Effective mass along ∇x from the ground state's density, in a simple cubic lattice with space group P4₃32

In the infinite continuum, H = −∇² + (∇²√ρ)/√ρ has ground state √ρ, where

ρ = 1 − 0.2 C₁ − 0.15 C₂
C₁ = cos x cos y cos z + sin x sin y sin z
C₂ = sin 2x sin y + sin 2x cos z + cyclic

For small k along ∇x the lowest band is φ|k|². Bound φ = m/m*, which is also a mean-field condensate's superfluid fraction at this density. “+ cyclic” adds the two images, under x → y → z → x, of all the terms before it in its sum.

Bounds are rounded outwards (lower ones down, upper ones up). Percentages come from the printed numbers.

For periodic u, the state √ρ exp(iκ(x + u)) has energy κ²J, where J = ⟨ρ|∇(x + u)|²⟩ is a mean over the cell. The best u is exact to order κ², so φ = min J. Subdividing the cell proves 0.22 ≤ ρ ≤ 1.78, so φ ≥ 0.22. By Cauchy–Schwarz, any conserved current also gives a lower bound. A uniform one gives φ ≥ 1/⟨1/ρ⟩ ≥ 0.94, and straight streamlines (Leggett) the mean of each line's harmonic mean, φ ≥ 0.96. At fixed x, ρ averages to 1, so no u(x) improves on φ ≤ 1.

Any u has a residual r = ∇·ρ∇(x + u), and correcting it would lower J by exactly ⟨r (−∇·ρ∇)⁻¹ r⟩. Replacing ρ there by its extremes puts the minimum between J − R/0.22 and J − R/1.78, where R = ⟨r (−∇²)⁻¹ r⟩. These 24 waves are needed, with −∇²f = tf:

wave | t | mean square
f₁ = cos x sin y sin z − sin x cos y cos z | 3 | 1/4
f₂ = cos 2x sin y + cos 2x cos z | 5 | 1/2
f₃ = sin x sin 2y − cos x sin 2z | 5 | 1/2
f₄ = cos x cos y − sin x sin z | 2 | 1/2
f₅ = cos 2x cos y sin z | 6 | 1/8
f₆ = sin x cos 2y sin z + cos x cos y cos 2z | 6 | 1/4
f₇ = cos x sin 2y cos z − sin x sin y sin 2z | 6 | 1/4
f₈ = sin 2x cos 2y + sin 2x cos 2z | 8 | 1/2
f₉ = cos 3x cos y + sin 3x sin z | 10 | 1/2
f₁₀ = cos x cos 3y + sin x sin 3z | 10 | 1/2
f₁₁ = cos 3y sin z + cos y sin 3z | 10 | 1/2
f₁₂ = cos 2x sin 2y sin 2z | 12 | 1/8
f₁₃ = sin 3x cos 2y sin z − cos 3x cos y cos 2z | 14 | 1/4
f₁₄ = cos 3x sin 2y cos z + sin 3x sin y sin 2z | 14 | 1/4
f₁₅ = sin 2x sin 3y cos z + sin 2x sin y cos 3z | 14 | 1/4
f₁₆ = cos 2x cos 3y sin z − cos 2x cos y sin 3z | 14 | 1/4
f₁₇ = cos x cos 3y cos 2z − sin x cos 2y sin 3z | 14 | 1/4
f₁₈ = sin x sin 3y sin 2z + cos x sin 2y cos 3z | 14 | 1/4
f₁₉ = sin 4x | 16 | 1/2
f₂₀ = sin 4x sin y cos z | 18 | 1/8
f₂₁ = cos 3x cos 3y − sin 3x sin 3z | 18 | 1/2
f₂₂ = sin x cos 4y sin z − cos x cos y cos 4z | 18 | 1/4
f₂₃ = sin 4x cos 2y − sin 4x cos 2z | 20 | 1/2
f₂₄ = sin 2x cos 4y − sin 2x cos 4z | 20 | 1/2

∇x·∇C₁ = f₁ and ∇x·∇C₂ = 2 f₂ − f₃. So u = 0 has r = −0.2 f₁ − 0.3 f₂ + 0.15 f₃ and R = 0.2²×(1/4)/3 + 0.3²×(1/2)/5 + 0.15²×(1/2)/5 ≈ 0.01458, giving 0.933 ≤ φ ≤ 0.992, which gains nothing from below. Next vary u in f₁, f₂ and f₃.

−∇·(C₁∇f₁) = −f₈ + (3/2) f₁₂
−∇·(C₂∇f₁) = f₅ − f₆ + f₉ − f₁₀ − f₁₁ − (3/2) f₁₃ + (3/2) f₁₄ − (3/2) f₁₅ − (3/2) f₁₆ + (3/2) f₁₇ − (3/2) f₁₈
−∇·(C₁∇f₂) = (1/2) f₄ + f₆ + f₇ + (3/2) f₉ − 2 f₁₃ + 2 f₁₄
−∇·(C₂∇f₂) = (1/4) f₄ + 3 f₅ + (3/2) f₇ + (5/4) f₉ − (5/4) f₁₀ + 6 f₁₂ + (7/2) f₁₄ − (7/2) f₁₆ + 4 f₁₉ + 9 f₂₀ − (9/4) f₂₁ − (5/2) f₂₃
−∇·(C₁∇f₃) = −2 f₅ − (3/2) f₁₁ + 2 f₁₅ + 2 f₁₆
−∇·(C₂∇f₃) = −(1/4) f₄ − (5/4) f₉ − (5/4) f₁₀ − 6 f₁₂ − (7/2) f₁₄ + (7/2) f₁₈ + (9/4) f₂₁ − (9/2) f₂₂ − (5/2) f₂₄

With coefficients c₁, c₂ and c₃, J = 1 + 0.1 c₁ + 0.3 c₂ − 0.15 c₃ + 0.75 c₁² + 2.5 c₂² + 2.5 c₃². Near its minimum, u = −0.067 f₁ − 0.06 f₂ + 0.03 f₃ has J ≈ 0.98542 and
r = 0.001 f₁ − 0.009375 f₄ − 0.04905 f₅ − 0.00195 f₆ − 0.0255 f₇ + 0.0134 f₈ − 0.044925 f₉ + 0.015675 f₁₀ + 0.00105 f₁₁ − 0.1011 f₁₂ + 0.039075 f₁₃ − 0.086325 f₁₄ + 0.027075 f₁₅ + 0.058575 f₁₆ − 0.015075 f₁₇ + 0.030825 f₁₈ − 0.036 f₁₉ − 0.081 f₂₀ + 0.030375 f₂₁ − 0.02025 f₂₂ + 0.0225 f₂₃ − 0.01125 f₂₄.
Then R ≈ 0.00071931 (its largest parts being 18% from f₁₄, 15% from f₁₂ and 14% from f₉), so 0.9821 ≤ φ ≤ 0.9851. The best u has the symmetry of ∇x·∇ρ, and all such waves up to a cutoff give:

symmetrized waves in u | J ≤ | φ ≥ | φ ≤ | width/(1 − φ) | time
6 with t ≤ 5 | 0.9854 | 0.9822 | 0.9851 | 19% | 1 ms
14 with t ≤ 9 | 0.9854 | 0.9824 | 0.9850 | 17% | 0.9 ms
31 with t ≤ 16 | 0.98475 | 0.98405 | 0.98466 | 3.9% | 1 ms
72 with t ≤ 26 | 0.98461 | 0.98442 | 0.98458 | 1.0% | 6 ms
161 with t ≤ 45 | 0.984554 | 0.984536 | 0.984552 | 0.10% | 7 ms
359 with t ≤ 77 | 0.98454811 | 0.98454705 | 0.98454798 | 0.0060% | 16 ms
483 with t ≤ 94 | 0.98454787 | 0.98454751 | 0.98454783 | 0.0021% | 25 ms

So 1.01569468 ≤ m*/m ≤ 1.01569502. Second order in ρ − 1 gives 1 − 0.01458, which is provably too high, by about 5.6% of 1 − φ.

Changing the modulation gives:

ρ | second order | certified φ
1 − 0.1 C₁ − 0.075 C₂ | 0.9964 | [0.9963, 0.9964]
1 − 0.15 C₂ | 0.9888 | [0.9884, 0.9885]
1 − 0.2 C₁ | 0.9967 | [0.9966, 0.9967]